A ladder of bounds on the lowest ¹A₁, ³A₁ and ³B₂ levels of two electrons on charges 1, 1, 3/2, 1 and 1 (trigonal bipyramid, R = 2 bohr)

Two electrons move in the continuum around fixed point charges: X(1) and X(2) are the poles of a trigonal bipyramid with every edge R, and X(3), X(4) and X(5) go round its equator, where R = 2. In atomic units Ĥ = h₁ + h₂ + 1/r₁₂, with h = −∇²/2 − 1/r_X(1) − 1/r_X(2) − (3/2)/r_X(3) − 1/r_X(4) − 1/r_X(5). Energies omit the Coulomb energy among the centres, 5·1/2 + 4·(3/2)/2 + 1/3.266 ≈ 5.806. The point group is C2v, with X(1) at (0, 1.63, −0.10), X(3) at (0, 0, 1.05) and X(4) at (1.00, 0, −0.68) and the others placed by symmetry. In each of the sectors ¹A₁ (totally symmetric), ³A₁ and ³B₂ (transforming like y), the levels are E₀ ≤ E₁ ≤ …, with each multiplet counted once. Enclose E₀.

Bounds are rounded outwards (lower ones and ρ down, upper ones up). Percentage gaps come from the printed numbers.

The simplest bound unites the centres. With the hydrogen-like g_A = −∇²/2 − 5.5/r_A, h = (2/11)g_X(1) + (2/11)g_X(2) + (3/11)g_X(3) + (2/11)g_X(4) + (2/11)g_X(5), so dropping the repulsion and filling each g's shells gives at least −30.25 for singlets (1s²) and −18.90625 for triplets (1s 2s). The states of h below −0.7 are counted by the eigenvalues above 1 of its Birman–Schwinger kernel. Expanding that in 1425 Sturmians, with a bound on the rest, shows that eigenvalue number 30 is at most 0.969, so there are only 29: 12×a₁ + 7×b₂ + 7×b₁ + 3×a₂. Gaussian orbitals |i⟩ approximate those, and 2×b₂ + 3×a₁ + b₁ + a₂ more allow for correlation. Bounds on their residuals prove h ≥ Σ eᵢ|i⟩⟨i| − 0.7(1 − P), where P projects on all 36. These are the main ones used below, with their radius about the centre of charge, their mean inverse distance from each kind of centre (which shows where they sit) and their e:

orbital | √⟨r²⟩ | ⟨1/r_X(1)⟩ | ⟨1/r_X(3)⟩ | ⟨1/r_X(4)⟩ | e
1a₁ | 1.28 | 0.59 | 1.17 | 0.68 | −3.341
2a₁ | 1.58 | 0.52 | 1.06 | 0.72 | −2.570
1b₂ | 1.81 | 0.81 | 0.55 | 0.53 | −2.433
3a₁ | 2.1 | 0.77 | 0.51 | 0.54 | −1.893
4a₁ | 2.6 | 0.41 | 0.51 | 0.46 | −1.577
2b₂ | 2.5 | 0.46 | 0.51 | 0.42 | −1.477
5a₁ | 2.5 | 0.40 | 0.50 | 0.52 | −1.470
3b₂ | 3.5 | 0.39 | 0.35 | 0.34 | −1.214

¹A₁ has 15·16/2 (a₁⊗a₁) + 9·10/2 (b₂⊗b₂) + 8·9/2 (b₁⊗b₁) + 4·5/2 (a₂⊗a₂) = 211 configurations. ³A₁ has 15·14/2 (a₁⊗a₁) + 9·8/2 (b₂⊗b₂) + 8·7/2 (b₁⊗b₁) + 4·3/2 (a₂⊗a₂) = 175 configurations. ³B₂ has 15·9 (a₁⊗b₂) + 8·4 (b₁⊗a₂) = 167 configurations. Without repulsion a configuration has its bare energy, the sum of its e. A state with an electron outside P is only known to lie above −3.341 − 0.7 = −4.041, a ceiling on every bound from these orbitals. Bazley's projection restores part of the repulsion: by Cauchy–Schwarz, 1/r₁₂ is at least the operator that is (Q r₁₂ Q)⁻¹ on a set Q of configurations and 0 elsewhere, so that replacement lowers every level.

Alone in Q, a configuration is lifted by 1/⟨r₁₂⟩, which is less than its true ⟨1/r₁₂⟩, while the others stay at their bare energies. The lowest few are:

sector | configuration | bare | ⟨r₁₂⟩ | bare + 1/⟨r₁₂⟩ | ⟨1/r₁₂⟩
¹A₁ | (1a₁)² | −3.341 − 3.341 = −6.682 | 1.599 | −6.06 | 0.816
¹A₁ | 1a₁ 2a₁ | −3.341 − 2.570 = −5.911 | 1.549 | −5.27 | 0.884
¹A₁ | 1a₁ 3a₁ | −3.341 − 1.893 = −5.234 | 2.299 | −4.80 | 0.567
¹A₁ | (2a₁)² | −2.570 − 2.570 = −5.140 | 2.039 | −4.65 | 0.675
³A₁ | 1a₁ 2a₁ | −3.341 − 2.570 = −5.911 | 2.180 | −5.45 | 0.518
³A₁ | 1a₁ 3a₁ | −3.341 − 1.893 = −5.234 | 2.369 | −4.81 | 0.478
³A₁ | 1a₁ 4a₁ | −3.341 − 1.577 = −4.918 | 2.711 | −4.55 | 0.432
³A₁ | 1a₁ 5a₁ | −3.341 − 1.470 = −4.811 | 2.670 | −4.44 | 0.437
³B₂ | 1a₁ 1b₂ | −3.341 − 2.433 = −5.774 | 2.305 | −5.34 | 0.493
³B₂ | 2a₁ 1b₂ | −2.570 − 2.433 = −5.003 | 2.334 | −4.57 | 0.488
³B₂ | 1a₁ 2b₂ | −3.341 − 1.477 = −4.818 | 2.600 | −4.43 | 0.449
³B₂ | 1a₁ 3b₂ | −3.341 − 1.214 = −4.555 | 3.485 | −4.27 | 0.342

With Q made of all configurations of the lowest orbitals (48 s in all), each sector's first two levels are bounded as follows:

orbitals | size of Q in ¹A₁ | E₀ ≥ | E₁ ≥ | size of Q in ³A₁ | E₀ ≥ | E₁ ≥ | size of Q in ³B₂ | E₀ ≥ | E₁ ≥
1 | 1 | −6.057 | −5.911 | 0 | −5.911 | −5.234 | 0 | −5.774 | −5.003
2 | 3 | −6.042 | −5.242 | 1 | −5.453 | −5.234 | 0 | −5.774 | −5.003
3 | 4 | −6.035 | −5.241 | 1 | −5.453 | −5.234 | 2 | −5.340 | −4.818
4 | 5 | −6.029 | −5.238 | 1 | −5.453 | −5.234 | 2 | −5.340 | −4.818
6 | 12 | −6.011 | −5.231 | 6 | −5.442 | −4.811 | 4 | −5.328 | −4.818
9 | 21 | −6.010 | −5.215 | 12 | −5.437 | −4.810 | 10 | −5.325 | −4.566
13 | 34 | −6.005 | −5.202 | 21 | −5.433 | −4.807 | 21 | −5.318 | −4.556
29 | 140 | −5.998 | −5.193 | 111 | −5.427 | −4.796 | 105 | −5.313 | −4.552
32 | 175 | −5.989 | −5.185 | 143 | −5.422 | −4.791 | 133 | −5.310 | −4.550
36 | 211 | −5.984 | −5.167 | 175 | −5.417 | −4.791 | 167 | −5.308 | −4.545

For a normalized ψ of K symmetrized correlated Gaussians, λ = ⟨Ĥ⟩ is an upper bound and r = (Ĥ − λ)ψ is the residual. If λ < ρ ≤ E₁, then (Ĥ − E₀)(Ĥ − ρ) ≥ 0, which gives Temple's E₀ ≥ λ − ‖r‖²/(ρ − λ). Even with half its kinetic energy, h is certified to stay above −4.7. So with T the electrons' kinetic energy and any s > 0, Ĥ + c ≥ (T + s)/2 for c = 9.4 + s/2. Dividing the product by Ĥ + c discounts the residual's short wavelengths, and gives the weighted bound E₀ ≥ λ − μ(ρ + c)/(ρ − λ) for a certified μ ≥ 2⟨r|(T + s)⁻¹|r⟩. Both norms are rounded up far enough to cover the rounding of λ.

¹A₁ has ρ = −5.167, s = 2 and c = 10.4:

K | λ | ‖r‖² | μ | Temple's bound | weighted bound | seconds
2 | −5.853 | 1.99 | 0.180 | −8.76 | −7.227 | 0.2
4 | −5.906 | 1.77 | 0.0993 | −8.31 | −6.610 | 0.5
8 | −5.942 | 0.951 | 0.0254 | −7.17 | −6.114 | 1.0
16 | −5.9525 | 0.628 | 0.00681 | −6.752 | −5.9979 | 2.3
32 | −5.9548 | 0.341 | 0.00167 | −6.388 | −5.9659 | 6.8
64 | −5.95541 | 0.155 | 0.000250 | −6.153 | −5.95707 | 19
128 | −5.955501 | 0.0660 | 3.42×10⁻⁵ | −6.0393 | −5.955728 | 63

In the last row ρ − λ = 0.788501, so the weighted bound subtracts 3.42×10⁻⁵·5.233/0.788501 ≤ 0.000227.

³A₁ has ρ = −4.791, s = 2 and c = 10.4:

K | λ | ‖r‖² | μ | Temple's bound | weighted bound | seconds
2 | −5.302 | 2.21 | 0.166 | −9.63 | −7.125 | 0.2
4 | −5.364 | 1.57 | 0.0647 | −8.11 | −5.998 | 0.4
8 | −5.389 | 1.30 | 0.0315 | −7.57 | −5.685 | 1
16 | −5.4018 | 0.803 | 0.00936 | −6.72 | −5.4878 | 2.6
32 | −5.4052 | 0.420 | 0.00201 | −6.090 | −5.4236 | 6.1
64 | −5.40592 | 0.163 | 0.000316 | −5.671 | −5.40881 | 18
128 | −5.406033 | 0.0719 | 5.19×10⁻⁵ | −5.523 | −5.406507 | 60

In the last row ρ − λ = 0.615033, so the weighted bound subtracts 5.19×10⁻⁵·5.609/0.615033 ≤ 0.000474.

³B₂ has ρ = −4.545, s = 2 and c = 10.4:

K | λ | ‖r‖² | μ | Temple's bound | weighted bound | seconds
2 | −5.192 | 1.55 | 0.168 | −7.59 | −6.713 | 0.2
4 | −5.257 | 1.30 | 0.0705 | −7.09 | −5.837 | 0.4
8 | −5.285 | 0.863 | 0.0227 | −6.46 | −5.465 | 0.8
16 | −5.2931 | 0.487 | 0.00666 | −5.945 | −5.3453 | 1.9
32 | −5.29560 | 0.283 | 0.00117 | −5.673 | −5.30473 | 5.7
64 | −5.29600 | 0.104 | 0.000188 | −5.435 | −5.29747 | 18
128 | −5.296068 | 0.0489 | 2.87×10⁻⁵ | −5.3612 | −5.296292 | 63

In the last row ρ − λ = 0.751068, so the weighted bound subtracts 2.87×10⁻⁵·5.855/0.751068 ≤ 0.000224.

Here are the lower bounds together. In brackets is each one's gap to the best upper bound, relative to the ionization energy (the ion's ground energy, from a separate trial function, less this level's upper bound: −3.339 + 5.955 = 2.616 for ¹A₁, −3.339 + 5.406 = 2.067 for ³A₁, −3.339 + 5.296 = 1.957 for ³B₂).

method | ¹A₁ | ³A₁ | ³B₂
united centres | −30.25 (929%) | −18.907 (653%) | −18.907 (695%)
bare | −6.682 (28%) | −5.911 (24%) | −5.774 (24%)
Bazley, one configuration | −6.057 (3.9%) | −5.453 (2.3%) | −5.341 (2.3%)
Bazley, 36 orbitals | −5.984 (1.1%) | −5.417 (0.53%) | −5.308 (0.61%)
Temple | −6.0393 (3.2%) | −5.523 (5.7%) | −5.3612 (3.3%)
weighted | −5.955728 (0.0087%) | −5.406507 (0.023%) | −5.296292 (0.011%)
E₀ ∈ | [−5.955728, −5.955501] | [−5.406507, −5.406033] | [−5.296292, −5.296068]

³A₁ − ¹A₁ is in [0.548994, 0.549695], and the first row whose bound on ³A₁ proves that order is "bare". ³B₂ − ¹A₁ is in [0.659209, 0.659660], and the first row whose bound on ³B₂ proves that order is "bare". Adding at least 5.806 for the centres puts ¹A₁ above −0.150, at least 1.475 above separated centres with one 1s electron on a charge 3/2 and one 1s electron on a charge 1 (−9/8 − 1/2 = −1.625). Adding at least 5.806 for the centres puts ³A₁ above 0.399, at least 2.024 above separated centres with one 1s electron on a charge 3/2 and one 1s electron on a charge 1. The lowest triplet is ³A₁, as the same methods give ³B₂ ≥ −5.296292, ³B₁ ≥ −5.170 and ³A₂ ≥ −4.388. The last trial functions have these means, which are not bounds (Σ runs over the electrons, and equivalent centres are averaged):

state | kinetic energy | r₁₂ | 1/r₁₂ | Σ1/r_X(1) | Σ1/r_X(3) | Σ1/r_X(4)
¹A₁ | 1.614 | 1.90 | 0.647 | 1.187 | 2.051 | 1.383
³A₁ | 2.271 | 2.32 | 0.484 | 1.091 | 2.158 | 1.371
³B₂ | 1.872 | 2.47 | 0.456 | 1.395 | 1.641 | 1.186